Pair binding on a seven-site cluster with 15 bonds in the repulsive Hubbard model, over a range of U

The seven sites have one orbital each, and the 15 bonds are 1–2–…–7, 1–3, 1–5, 1–7, 2–5, 2–7, 3–5, 3–6, 4–6 and 4–7. The Hamiltonian is H = −t Σ hᵢⱼ + U Σ nᵢ↑nᵢ↓, where hᵢⱼ = Σσ (c†ᵢσ cⱼσ + h.c.) hops along a bond. Here t = 1, so energies are in units of t.

E(N) is the lowest energy of this finite model with N electrons, and Δ = E(12) + E(10) − 2E(11) is negative when a pair binds. What is its sign throughout 4 ≤ U ≤ 12?

Lower bounds are rounded down, and intervals where Δ's sign is proved are rounded inwards. Percentages come from the printed intervals.

The one-electron levels are −4.328, −1, −0.346, 1 (three times) and 2.674, so 11 free electrons leave an open shell, with five in the three orbitals at 1. Values on a grid prove nothing in between, but each E is a minimum of functions linear in U, and so is concave. It therefore lies above the chord through any two lower bounds, between their points, and below the straight line ⟨H(U)⟩ of any one trial state, whose slope is that state's number of doubly occupied sites. The lower bounds below come from verified Cholesky factorizations (the numbers of multiplets are 441 for N = 10, 147 for N = 11 and 49 for N = 12; 0.2 s in all), and the lines from the lowest state at each point, rounded upwards.

U | E(10) ≥ | line above E(10) | E(11) ≥ | line above E(11) | E(12) ≥ | line above E(12)
4 | 5.5518 | −6.9436 + 3.1239U | 10.3014 | −6.0558 + 4.0894U | 15.0202 | −5.1834 + 5.051U
6 | 11.7514 | −6.7295 + 3.0802U | 18.4443 | −5.897 + 4.0569U | 25.1025 | −5.0964 + 5.0332U
8 | 17.8850 | −6.5593 + 3.0556U | 26.5384 | −5.7722 + 4.0389U | 35.1579 | −5.0269 + 5.0232U
9.8 | 23.3717 | −6.4374 + 3.0418U | 33.7987 | −5.6841 + 4.0289U | 44.1940 | −4.9769 + 5.0175U
12 | 30.0507 | −6.3189 + 3.0309U | 42.6529 | −5.5996 + 4.0211U | 55.2271 | −4.928 + 5.013U

The lines above the mean of E(10) and E(12) from U = 9.8 and 12 meet at U ≈ 10.87013, at a height of 38.0957. The rival chord, under E(11), is at 38.1056 there and clears both ends too, so Δ < 0 on that whole interval. The points were chosen one at a time, each near the middle of a long stretch that was still open. Using every interval's chords and the lines from its two ends, they decide this much:

point added | proved | share of the range left open
4 and 12 | Δ < 0 on (4, 4.34) and (11.42, 12) | 89%
8 | Δ < 0 on (4, 4.53), (7.18, 9.51) and (10.06, 12) | 40%
6 | Δ < 0 on (4, 9.51) and (10.06, 12) | 6.9%
9.8 | Δ < 0 on (4, 12) | 0%

Repulsion alone thus binds a pair here: at U = 6, two copies of the cluster gain at least 0.0341 (in units of t) by holding 10 and 12 electrons instead of 11 each.